A sum of squares for free fermions on a graph of six sites and eleven bonds

The c are fermion operators, and n = c†c. There are N particles. Enclose the lowest eigenvalue E₀ of
  (a) H = n₂ − n₃ − n₄ + n₅ + (2c†₁c₂ − c†₁c₃ − c†₁c₄ − c†₂c₃ − c†₂c₄ − c†₂c₅ − c†₃c₅ − c†₃c₆ − c†₄c₅ − c†₄c₆ + 2c†₅c₆ + h.c.); N = 3
  (b) H = −(c†₁c₂ + 3c†₁c₃ + 3c†₁c₄ + 3c†₂c₃ + 3c†₂c₄ + 3c†₂c₅ + 3c†₃c₅ + 3c†₃c₆ + 3c†₄c₅ + 3c†₄c₆ + c†₅c₆ + h.c.); N = 3

Bounds are rounded outwards (lower ones down, upper ones up). Unless stated otherwise, percentages come from the rounded numbers as printed.

(a) The aim is to write the energy as a constant plus squares A†A, whose means cannot be negative. H is unchanged by complex conjugation and the site permutations (3 4) and (1 6)(2 5). Average the ground state over the group that these generate, and write ≃ between operators that then have equal means. Then H ≃ 2n₂ − 2n₃ + 8c†₁c₂ − 8c†₁c₃ − 8c†₂c₃ − 2c†₂c₅. Take
  A₁ = 12c₁ + 15c₂ − 5c₃ − 6c₄ − 2c₅ + c₆
    A₁†A₁ = 144n₁ + 225n₂ + 25n₃ + 36n₄ + 4n₅ + n₆ + (180c†₁c₂ − 60c†₁c₃ − 72c†₁c₄ − 24c†₁c₅ + 12c†₁c₆ − 75c†₂c₃ − 90c†₂c₄ − 30c†₂c₅ + 15c†₂c₆ + 30c†₃c₄ + 10c†₃c₅ − 5c†₃c₆ + 12c†₄c₅ − 6c†₄c₆ − 2c†₅c₆ + h.c.) ≃ 145n₁ + 229n₂ + 61n₃ + 356c†₁c₂ − 286c†₁c₃ − 18c†₁c₅ + 24c†₁c₆ − 286c†₂c₃ − 60c†₂c₅ + 60c†₃c₄
  A₂ = c†₁ − c†₂ − c†₅ + c†₆
    A₂†A₂ = 4 − n₁ − n₂ − n₅ − n₆ + (c†₁c₂ + c†₁c₅ − c†₁c₆ − c†₂c₅ + c†₂c₆ + c†₅c₆ + h.c.) ≃ 4 − 2n₁ − 2n₂ + 4c†₁c₂ + 4c†₁c₅ − 2c†₁c₆ − 2c†₂c₅
  A₃ = 3c†₂ + 5c†₃ + 5c†₄ + 2c†₅ + 5c†₆
    A₃†A₃ = 88 − 9n₂ − 25n₃ − 25n₄ − 4n₅ − 25n₆ − (15c†₂c₃ + 15c†₂c₄ + 6c†₂c₅ + 15c†₂c₆ + 25c†₃c₄ + 10c†₃c₅ + 25c†₃c₆ + 10c†₄c₅ + 25c†₄c₆ + 10c†₅c₆ + h.c.) ≃ 88 − 25n₁ − 13n₂ − 50n₃ − 20c†₁c₂ − 100c†₁c₃ − 30c†₁c₅ − 100c†₂c₃ − 12c†₂c₅ − 50c†₃c₄
  (Σn − 3) ≃ −3 + 2n₁ + 2n₂ + 2n₃, whose mean is 0
Let W = A₁†A₁ + 12A₂†A₂ + A₃†A₃ − 48(Σn − 3), and compare it with the energy term by term:
operator | coefficient in W | in 48H
c†₁c₂ | 356 + 12·4 − 20 = 384 | 384
c†₁c₃ | −286 − 100 = −386 | −384
c†₂c₃ | −286 − 100 = −386 | −384
c†₂c₅ | −60 + 12·(−2) − 12 = −96 | −96
n₂ | 229 + 12·(−2) − 13 − 48·2 = 96 | 96
n₃ | 61 − 50 − 48·2 = −85 | −96
n₁ | 145 + 12·(−2) − 25 − 48·2 = 0 | 0
c†₁c₅ | −18 + 12·4 − 30 = 0 | 0
c†₁c₆ | 24 + 12·(−2) = 0 | 0
c†₃c₄ | 60 − 50 = 10 | 0
1 | 12·4 + 88 − 48·(−3) = 280 | 0
So 48H ≃ W − 280 − 11n₃ + 2c†₁c₃ + 2c†₂c₃ − 10c†₃c₄. As ⟨W⟩ ≥ 0 and products of n's have means in [0, 1] and the other terms in [−½, ½], E₀ ≥ (−280 − 11 − 1 − 1 − 5)/48 = −149/24 ≥ −6.2084.

For an upper bound, take the state (unnormalized; a ket lists its sites' occupations, and its own creation operators stand in the order of those sites):
  3|110010⟩ − 4|110001⟩ + 4|101010⟩ − 5|101001⟩ + 4|100110⟩ − 5|100101⟩ − 4|100011⟩ − 3|011010⟩ + 4|011001⟩ − 3|010110⟩ + 4|010101⟩ + 3|010011⟩ on sites 1, 2, 3, 4, 5 and 6, with ⟨c†₁c₂⟩ = ⟨c†₅c₆⟩ = −38/91, ⟨c†₁c₃⟩ = ⟨c†₁c₄⟩ = ⟨c†₃c₆⟩ = ⟨c†₄c₆⟩ = 25/182, ⟨c†₂c₃⟩ = ⟨c†₂c₄⟩ = ⟨c†₃c₅⟩ = ⟨c†₄c₅⟩ = 16/91, ⟨c†₂c₅⟩ = 8/91, ⟨n₂⟩ = ⟨n₅⟩ = 6/13, ⟨n₃⟩ = ⟨n₄⟩ = 33/91
This gives 8·(−38/91) − 8·(25/182) − 8·(16/91) − 2·(8/91) = −548/91 from the hopping and 2·(6/13) − 2·(33/91) = 18/91 from the site terms. So ⟨H⟩ = −530/91 ≤ −5.8241.

Hence −6.2084 ≤ E₀ ≤ −5.8241, a gap of 6.4% of the energy that the trial state gains by hopping (6.022). Numerically (uncertified) E₀ ≈ −5.9376, so the lower bound has 70% of the slack. Of the unrounded lower bound's slack in the ground state, in shares rounded to add up, the squares in turn hold 1%, 0%, 15%, and the leftover terms 84%.

(b) Average as before. Then H ≃ −4c†₁c₂ − 24c†₁c₃ − 24c†₂c₃ − 6c†₂c₅. Take
  A₁ = 3c₁ + 8c₂ − 6c₃ − 6c₄ − 2c₅ + 6c₆
    A₁†A₁ = 9n₁ + 64n₂ + 36n₃ + 36n₄ + 4n₅ + 36n₆ + (24c†₁c₂ − 18c†₁c₃ − 18c†₁c₄ − 6c†₁c₅ + 18c†₁c₆ − 48c†₂c₃ − 48c†₂c₄ − 16c†₂c₅ + 48c†₂c₆ + 36c†₃c₄ + 12c†₃c₅ − 36c†₃c₆ + 12c†₄c₅ − 36c†₄c₆ − 12c†₅c₆ + h.c.) ≃ 45n₁ + 68n₂ + 72n₃ + 24c†₁c₂ − 216c†₁c₃ + 84c†₁c₅ + 36c†₁c₆ − 144c†₂c₃ − 32c†₂c₅ + 72c†₃c₄
  A₂ = 3c†₁ + 6c†₂ + 6c†₃ + 6c†₄ + 6c†₅ + 5c†₆
    A₂†A₂ = 178 − 9n₁ − 36n₂ − 36n₃ − 36n₄ − 36n₅ − 25n₆ − (18c†₁c₂ + 18c†₁c₃ + 18c†₁c₄ + 18c†₁c₅ + 15c†₁c₆ + 36c†₂c₃ + 36c†₂c₄ + 36c†₂c₅ + 30c†₂c₆ + 36c†₃c₄ + 36c†₃c₅ + 30c†₃c₆ + 36c†₄c₅ + 30c†₄c₆ + 30c†₅c₆ + h.c.) ≃ 178 − 34n₁ − 72n₂ − 72n₃ − 96c†₁c₂ − 192c†₁c₃ − 96c†₁c₅ − 30c†₁c₆ − 288c†₂c₃ − 72c†₂c₅ − 72c†₃c₄
  A₃ = 2c†₁ + c†₃ + c†₄ + c†₆
    A₃†A₃ = 7 − 4n₁ − n₃ − n₄ − n₆ − (2c†₁c₃ + 2c†₁c₄ + 2c†₁c₆ + c†₃c₄ + c†₃c₆ + c†₄c₆ + h.c.) ≃ 7 − 5n₁ − 2n₃ − 12c†₁c₃ − 4c†₁c₆ − 2c†₃c₄
  (Σn − 3) ≃ −3 + 2n₁ + 2n₂ + 2n₃, whose mean is 0
Let W = A₁†A₁ + A₂†A₂ + 2A₃†A₃ + 2(Σn − 3):
operator | in W | in 18H
c†₁c₂ | 24 − 96 = −72 | −72
c†₁c₃ | −216 − 192 + 2·(−12) = −432 | −432
c†₂c₃ | −144 − 288 = −432 | −432
c†₂c₅ | −32 − 72 = −104 | −108
n₁ | 45 − 34 + 2·(−5) + 2·2 = 5 | 0
c†₁c₅ | 84 − 96 = −12 | 0
c†₁c₆ | 36 − 30 + 2·(−4) = −2 | 0
n₂ | 68 − 72 + 2·2 = 0 | 0
n₃ | 72 − 72 + 2·(−2) + 2·2 = 0 | 0
c†₃c₄ | 72 − 72 + 2·(−2) = −4 | 0
1 | 178 + 2·7 + 2·(−3) = 186 | 0
So 18H ≃ W − 186 − 5n₁ + 12c†₁c₅ + 2c†₁c₆ − 4c†₂c₅ + 4c†₃c₄. Thus E₀ ≥ (−186 − 5 − 6 − 1 − 2 − 2)/18 = −101/9 ≥ −11.2223.

For an upper bound, take the product:
  4|1100⟩ + 3|1010⟩ + 4|1001⟩ − 2|0110⟩ + |0101⟩ + 3|0011⟩ on sites 1, 2, 3 and 5, with ⟨c†₁c₂⟩ = −2/55, ⟨c†₁c₃⟩ = 4/11, ⟨c†₂c₃⟩ = 3/11, ⟨c†₂c₅⟩ = 2/5, ⟨c†₃c₅⟩ = 2/11
  |10⟩ + |01⟩ on sites 4 and 6, with ⟨c†₄c₆⟩ = 1/2
The blocks are created one after another. Between two of them, hopping has mean 0, and densities are independent. This gives −2·(−2/55) − 6·(4/11) − 6·(3/11) − 6·(2/5) − 6·(2/11) − 6·(1/2) = −563/55 from the hopping. So ⟨H⟩ = −563/55 ≤ −10.2363.

Hence −11.2223 ≤ E₀ ≤ −10.2363, a gap of 9.6% of the energy that the trial state gains by hopping (10.236). Numerically E₀ ≈ −10.7517, so the upper bound has 52% of the slack. The squares hold under 1%, 2%, 1%, and the leftover terms 97%.